BH₃⁷⁺ as a rectangle, lowest π state: a two-sided bound from Temple's inequality, with the next level bounded by Sturmians

An electron moves around these fixed nuclei, with positions (x, y, z) in bohr:
  1: charge 5 at (0.03, 0.02, 0)
  2: charge 1 at (0.03, −1.58, 0)
  3: charge 1 at (−2.21, 0.02, 0)
  4: charge 1 at (−2.21, −1.58, 0)
E is the lowest level that is odd in z. In atomic units, without the constant repulsion between the nuclei, H = −∇²/2 + V, where V is the sum over the nuclei of −(charge)/(distance from the nucleus). The lowest such state is χ = z times a positive function, as it has no nodes beyond those that its symmetry forces. Since ∇²χ = 0, ∇²(χf) = χΔf, where Δf = ∇²f + 2∇χ·∇f/χ.
A variational calculation with many Gaussians gives E ≈ −4.4943 (computed). It guides the search, but the proof does not rely on it. The task is to bound E from both sides, without a basis set. Proved bounds are rounded outwards at each step, and the window comes from the printed bounds.

Let E₁ be the next level among states that are odd in z, as the lowest one is. On these states (H − E)(H − E₁) ≥ 0, as no level lies between. For a trial state with mean ⟨H⟩ < E₁ and variance σ² = ⟨H²⟩ − ⟨H⟩², that gives
  ⟨H⟩ − σ²/(E₁ − ⟨H⟩) ≤ E ≤ ⟨H⟩ (Temple's inequality).
E₁ may be replaced by a proved lower bound that is still above ⟨H⟩, but not by a variational estimate, which is too high. So first bound E₁ from below.

Let T = (k² − ∇²)/2. By the Birman–Schwinger principle, H has as many levels below −k²/2 as −kT⁻¹V has eigenvalues above k. For one nucleus of charge Z, that operator's eigenvalues are Z/n, and its eigenfunctions are the Sturmians of shell n, which are hydrogen-like orbitals that all have the exponent k. Keep the shells n ≤ N on each nucleus, and raise its other eigenvalues to Z/(N + 1). In the inner product ⟨f|T|g⟩, that gives
  −kT⁻¹V ≤ C + F,
where the number C is the sum of Z/(N + 1) over the nuclei, and F is the sum of Z(1/n − 1/(N + 1)) times the projection on each shell that is kept. F has finite rank, so its eigenvalues are those of a small matrix of the Sturmians' overlaps. These are polynomials times exponentials, such as (1 + kR) exp(−kR) for two 1s Sturmians a distance R apart. If C plus F's second largest eigenvalue on these states is at most k, then E₁ ≥ −k²/2. Here are the smallest such k, rounded up, as shells are added:
  N | size of the matrix | C | k | F's two largest eigenvalues | −k²/2, rounded down
  2 | 4 | 2.667 | 2.86 | 0.837, 0.189 | −4.09
  3 | 16 | 2.000 | 2.54 | 1.284, 0.529 | −3.23
At k = 2.54, the condition was verified in interval arithmetic, which proves E₁ ≥ −3.23.

Terms that are alike share a coefficient, and are written as sums:
  Σ is over all the nuclei
  Σ_C is over nucleus 3
  Σ_K is over the pair (1, 2), 1.6 apart
  Σ_L is over the pair (3, 4), 1.6 apart
  Σ_M is over the pair (1, 3), 2.2 apart
  Σ_N is over the pair (2, 4), 2.2 apart
  Σ_O is over the pair (1, 4), 2.8 apart
  Σ_P is over the pair (2, 3), 2.8 apart
Inside a sum, a is the electron's distance from the first nucleus and b from the second. So |∇a| = 1 and Δa = 4/a, and c = ∇a·∇b is the cosine of the angle between the directions to the two nuclei. Also r² = x² + y² + z².

Now take ψ = χP, with P a combination of Slater-like functions, so that Hψ = χ(VP − ΔP/2). The variance is the mean square of Hψ/ψ − ⟨H⟩, the deviation of the local energy. The tables of regions show where that is large, but do not steer the search. Each round scans a fixed list of functions, with exponents and constants sized from the variational calculation, skipping any that are nearly combinations of those in use. Of the candidates that do not raise ⟨H⟩ too far, it keeps the one that gives the least σ². The others shown are sampled afterwards, favouring a low σ² or ⟨H⟩ but leaving out near-ties with the one kept. These rounds are only computed, and the last state is then treated rigorously.

Using the computed E, draw an exponent at random near 0.9√(−2E), and round it. Start with equal orbitals on all the nuclei, P = Σ(exp(−2.7a)).
Then ⟨H⟩ ≈ −2.43 and σ² ≈ 9.2. As ⟨H⟩ is above −3.23, this gives no lower bound yet.

Round 1. The variance comes from these regions:
  region | probability | share of σ² | mean deviation there
  within 0.5 of nucleus 1 | 3% | 1% | −2.0
  within 0.5 of nucleus 2 | 3% | 19% | 7
  within 0.5 of nucleus 3 | 3% | 22% | 7
  within 0.5 of nucleus 4 | 3% | 24% | 8
  in between | 87% | 33% | −0.6
  over 2 from every nucleus | 1% | 1% | −1.8
Some of the candidates have these Laplacians:
  f = Σ_L(exp(−2.7b)/(1 + a)), Δf = Σ_L((−10.8/(b(1 + a)) + 7.29/(1 + a) − 4/(a(1 + a)²) + 5.4c/(1 + a)² + 2/(1 + a)³) exp(−2.7b)).
  f = Σ_O((b − a) exp(−2.7b)), Δf = Σ_O((−4/a + 4/b − 10.8(b − a)/b + 5.4(c − 1) + 7.29(b − a)) exp(−2.7b)).
  f = Σ_O(exp(−2.7a)/(2 + b)), Δf = Σ_O((−10.8/(a(2 + b)) + 7.29/(2 + b) − 4/(b(2 + b)²) + 5.4c/(2 + b)² + 2/(2 + b)³) exp(−2.7a)).
  f = Σ_O(exp(−2.7a)/(1 + b)), Δf = Σ_O((−10.8/(a(1 + b)) + 7.29/(1 + b) − 4/(b(1 + b)²) + 5.4c/(1 + b)² + 2/(1 + b)³) exp(−2.7a)).
With the coefficients that minimize σ² for each of the 90 candidates, the results include:
  function | its coefficient | ⟨H⟩ | σ²
  Σ_L(exp(−2.7b)/(1 + a)) | −1.4 | −2.701 | 8.74
  Σ_O((b − a) exp(−2.7b)) | 0.28 | −2.759 | 7.95
  Σ_O(exp(−2.7a)/(2 + b)) | 740 | −4.473 | 0.120
  Σ_O(exp(−2.7a)/(1 + b)) | 530 | −4.469 | 0.141
Keep Σ_O(exp(−2.7a)/(2 + b)). Rounded, P = Σ(exp(−2.7a)) + 700 Σ_O(exp(−2.7a)/(2 + b)).
Then ⟨H⟩ ≈ −4.473 and σ² ≈ 0.12. Temple's correction is about 0.12/1.2 ≈ 0.10.

Round 2. The variance comes from these regions:
  region | probability | share of σ² | mean deviation there
  within 0.5 of nucleus 1 | 14% | 65% | 0.6
  within 0.5 of nucleus 4 | under 0.5% | 1% | 6
  over 2 from every nucleus | 1% | under 0.5% | −0.20
  elsewhere | 85% | 34% | −0.10
Some of the candidates have these Laplacians:
  f = Σ_M(exp(−0.54a − 2.16b)), Δf = Σ_M((−2.16/a − 8.64/b + 0.2916(17 + 8c)) exp(−0.54a − 2.16b)).
  f = Σ_N(ab exp(−1.35a − 1.35b)), Δf = Σ_N((4a/b + 4b/a − 2.7a(3 + c) − 2.7b(3 + c) + 2c + 3.645ab(1 + c)) exp(−1.35a − 1.35b)).
  f = Σ_M(exp(−2.16a − 0.54b)), Δf = Σ_M((−8.64/a − 2.16/b + 0.2916(17 + 8c)) exp(−2.16a − 0.54b)).
  f = exp(−2.7√(0.5 + r²)), Δf = (7.29r²/(0.5 + r²) + 2.7r²/((0.5 + r²)√(0.5 + r²)) − 13.5/√(0.5 + r²)) exp(−2.7√(0.5 + r²)).
  f = Σ_K((a² − b²) exp(−10a)), Δf = Σ_K((−80a + 40b²/a + 100a² − 100b² + 40bc) exp(−10a)).
  f = Σ_C(exp(−4a)), Δf = Σ_C((16 − 16/a) exp(−4a)).
With the coefficients that minimize σ² for each of the 89 candidates, the results include:
  function | its coefficient | ⟨H⟩ | σ²
  Σ_M(exp(−0.54a − 2.16b)) | no gain (meaning under about 1%)
  Σ_N(ab exp(−1.35a − 1.35b)) | 6.2 | −4.4745 | 0.116
  Σ_M(exp(−2.16a − 0.54b)) | 120 | −4.4767 | 0.0638
  exp(−2.7√(0.5 + r²)) | 81 | −4.4886 | 0.0231
  Σ_K((a² − b²) exp(−10a)) | 4.5 | −4.4738 | 0.0989
  Σ_C(exp(−4a)) | no gain
Keep exp(−2.7√(0.5 + r²)). Rounded, P = Σ(exp(−2.7a)) + 700 Σ_O(exp(−2.7a)/(2 + b)) + 80 exp(−2.7√(0.5 + r²)).
Then ⟨H⟩ ≈ −4.489 and σ² ≈ 0.023. Temple's correction is about 0.023/1.3 ≈ 0.018.

Round 3. The variance comes from these regions:
  region | probability | share of σ² | mean deviation there
  within 0.5 of nucleus 1 | 12% | 17% | 0.02
  within 0.5 of nucleus 2 | under 0.5% | 2% | −1.0
  within 0.5 of nucleus 3 | under 0.5% | 1% | 1.4
  within 0.5 of nucleus 4 | under 0.5% | 2% | 5
  in between | 87% | 77% | within ±0.005
  over 2 from every nucleus | 1% | 1% | −0.02
Some of the candidates have these Laplacians:
  f = Σ_M((a² − b²) exp(−4a)), Δf = Σ_M((−32a + 16b²/a + 16a² − 16b² + 16bc) exp(−4a)).
  f = Σ_K(exp(−2.16a − 0.54b)), Δf = Σ_K((−8.64/a − 2.16/b + 0.2916(17 + 8c)) exp(−2.16a − 0.54b)).
  f = y² exp(−2.7√(0.5 + r²))/(0.5 + r²), Δf = (2/(0.5 + r²) − 24.3y²/((0.5 + r²)√(0.5 + r²)) − 18y²/(0.5 + r²)² + 7.29r²y²/(0.5 + r²)² + 13.5r²y²/((0.5 + r²)²√(0.5 + r²)) + 8r²y²/(0.5 + r²)³) exp(−2.7√(0.5 + r²)).
  f = y² exp(−2.7√(2 + r²))/(2 + r²), Δf = (2/(2 + r²) − 24.3y²/((2 + r²)√(2 + r²)) − 18y²/(2 + r²)² + 7.29r²y²/(2 + r²)² + 13.5r²y²/((2 + r²)²√(2 + r²)) + 8r²y²/(2 + r²)³) exp(−2.7√(2 + r²)).
With the coefficients that minimize σ² for each of the 88 candidates, the results include:
  function | its coefficient | ⟨H⟩ | σ²
  Σ_M(exp(−0.54a − 2.16b)) | no gain
  Σ_M((a² − b²) exp(−4a)) | −4.2 | −4.4891 | 0.0157
  Σ_K(exp(−2.16a − 0.54b)) | 68 | −4.4918 | 0.0141
  y² exp(−2.7√(0.5 + r²))/(0.5 + r²) | 20 | −4.4891 | 0.0213
  y² exp(−2.7√(2 + r²))/(2 + r²) | 220 | −4.4896 | 0.0199
Keep Σ_K(exp(−2.16a − 0.54b)). Rounded, P = Σ(exp(−2.7a)) + 800 Σ_O(exp(−2.7a)/(2 + b)) + 70 exp(−2.7√(0.5 + r²)) + 70 Σ_K(exp(−2.16a − 0.54b)).
Then ⟨H⟩ ≈ −4.492 and σ² ≈ 0.014. Temple's correction is about 0.014/1.3 ≈ 0.011.

Round 4. The variance comes from these regions:
  region | probability | share of σ² | mean deviation there
  within 0.5 of nucleus 1 | 12% | 30% | within ±0.005
  within 0.5 of nucleus 2 | under 0.5% | 1% | −0.38
  within 0.5 of nucleus 3 | under 0.5% | 1% | 0.8
  within 0.5 of nucleus 4 | under 0.5% | 1% | 4
  in between | 87% | 66% | within ±0.005
  over 2 from every nucleus | 1% | 1% | within ±0.005
Some of the candidates have these Laplacians:
  f = Σ_N(exp(−2.7a − 1.35b)), Δf = Σ_N((−10.8/a − 5.4/b + 1.8225(5 + 4c)) exp(−2.7a − 1.35b)).
  f = Σ_P(exp(−1.35a − 1.35b)), Δf = Σ_P((−5.4/a − 5.4/b + 3.645(1 + c)) exp(−1.35a − 1.35b)).
  f = Σ_K(b exp(−2.7a)), Δf = Σ_K((4/b − 10.8b/a + 7.29b − 5.4c) exp(−2.7a)).
  f = Σ_K(a² exp(−2.7b)), Δf = Σ_K((10 − 10.8a²/b + 7.29a² − 10.8ac) exp(−2.7b)).
With the coefficients that minimize σ² for each of the 87 candidates, the results include:
  function | its coefficient | ⟨H⟩ | σ²
  Σ_M((a² − b²) exp(−4a)) | −4.6 | −4.4921 | 0.00872
  Σ_N(exp(−2.7a − 1.35b)) | 29 | −4.4919 | 0.0137
  Σ_P(exp(−1.35a − 1.35b)) | 220 | −4.4928 | 0.0106
  Σ_K(b exp(−2.7a)) | 28 | −4.4921 | 0.00665
  Σ_K(a² exp(−2.7b)) | 0.28 | −4.4919 | 0.0139
Keep Σ_K(b exp(−2.7a)). Rounded, P = Σ(exp(−2.7a)) + 900 Σ_O(exp(−2.7a)/(2 + b)) + 40 exp(−2.7√(0.5 + r²)) + 180 Σ_K(exp(−2.16a − 0.54b)) + 30 Σ_K(b exp(−2.7a)).
Then ⟨H⟩ ≈ −4.4920 and σ² ≈ 0.0067. Temple's correction is about 0.0067/1.3 ≈ 0.0052.
In one more round, the best candidate needs very large coefficients, so stop here.

For the last state kept, integration with interval arithmetic on boxes, with separate bounds at the nuclei and far away, gives −4.49254 ≤ ⟨H⟩ ≤ −4.49147 and σ² ≤ 0.00681. Temple's correction is at most 0.00681/1.26 ≤ 0.00541, which proves −4.49795 ≤ E ≤ −4.49147, a window of 0.0065.